Extinction rate of a population with double branching and coalescence

Each site of an infinite chain is empty (0) or holds a particle (1). Strings of adjacent sites change as follows:
1 → 0 at rate 1
010 → 111 at rate 0.5
11 → 10 and 11 → 01 at rate 0.5 each
Bound the gap α above the empty state: the supremum of the rates at which the mean particle number decays exponentially from every finite start.

Bounds are rounded outwards (lower ones down, upper ones up). The percentage width comes from the printed bounds.

Let [w] count the occurrences of a pattern w, with * for any site, and let a prime denote the expected rate of change. Empty sites can be eliminated, as in [10] = [1] − [11]. Then
[1]′ = −3[11] + [111]
[11]′ = [1] − 5[11] + [1*1] − [111] − 0.5[1*11] − 0.5[11*1] + [1111]
[111]′ = 0.5[1] − [11] + [1*1] − 5.5[111] − [1111] − [11*11] + [11111]

Lower bounds. These equations need not close. It is enough to find a combination F, at least a multiple of the particle number, with F′ ≤ −γF in every finite configuration; then α ≥ γ.
- F = [1] has F′ = −3[11] + [111]. On the configurations 1, 11, 101, 111, 1001, 1011, 1101, 1111, −F′/F is 0, 1.50, 0, 1.67, 0, 1.00, 1.00, 1.75. In general −F′ = 2[11] + [011] ≥ 0, which does not show decay.
- F = 30[1] − 13[11] = 17[1] + 13[01] has F′ = −13[1] − 25[11] − 13[1*1] + 43[111] + 6.5[1*11] + 6.5[11*1] − 13[1111]. On the configurations 1, 11, 101, 111, 1001, 1011, 1101, 1111, −F′/F is 0.43, 1.09, 0.65, 0.92, 0.43, 0.92, 0.92, 0.83. In general −F′ − 0.43F = 0.1[1] + 0.59[11] + 23.5[011] + 6.5[101] + 6.5[0011] + 6.5[0101] ≥ 0, so α ≥ 0.43.
- F = 15[1] − 11[11] + 4[111] = 8[1] + 3[01] + 4[010] has F′ = −9[1] + 6[11] − 7[1*1] + 4[111] + 5.5[1*11] + 5.5[11*1] − 15[1111] − 4[11*11] + 4[11111]. On the configurations 1, 11, 101, 111, 1001, 1011, 1101, 1111, −F′/F is 0.60, 0.63, 0.83, 0.67, 0.60, 0.66, 0.66, 0.80. In general −F′ − 0.6F = 0.6[11] + 0.6[111] + 1.5[0101] + 1.5[1010] + 4[1111] + 4[01010] ≥ 0, so α ≥ 0.6.

Upper bounds. Ending the process once its particles span more than 3 sites only speeds the decay. The shapes 1, 11, 101, 111 then have the generator G = [[−1.5,0,0,0.5], [3,−3,0,0], [2,0,−3,0], [0,3,2,−5]]. The vector f = (33, 45, 30, 46) has −Gf = (26.5, 36, 24, 35) ≤ 0.804f, so α ≤ 0.804. Widths 2, 4, 6, 9, 12 with f optimized give 1.50, 0.689, 0.6579, 0.65421, 0.654085 (the last in 3 s).

An F with F′ ≥ −γF likewise gives α ≤ γ. Linear programs over the patterns up to each length, verified in integers, give:
length | α ≥ | α ≤ | seconds
1 | none | 2.00 | 0.1
2 | 0.438 | 1.00 | 0.2
3 | 0.613 | 0.773 | 0.2
4 | 0.6472 | 0.690 | 0.2
5 | 0.65351 | 0.665 | 0.3
6 | 0.654000 | 0.6573 | 0.6
8 | 0.654070 | 0.65440 | 17

So 0.654070 ≤ α ≤ 0.654085, a width of 0.0023% of the upper bound. Of the lengths tried, 2 is the first to prove exponential extinction.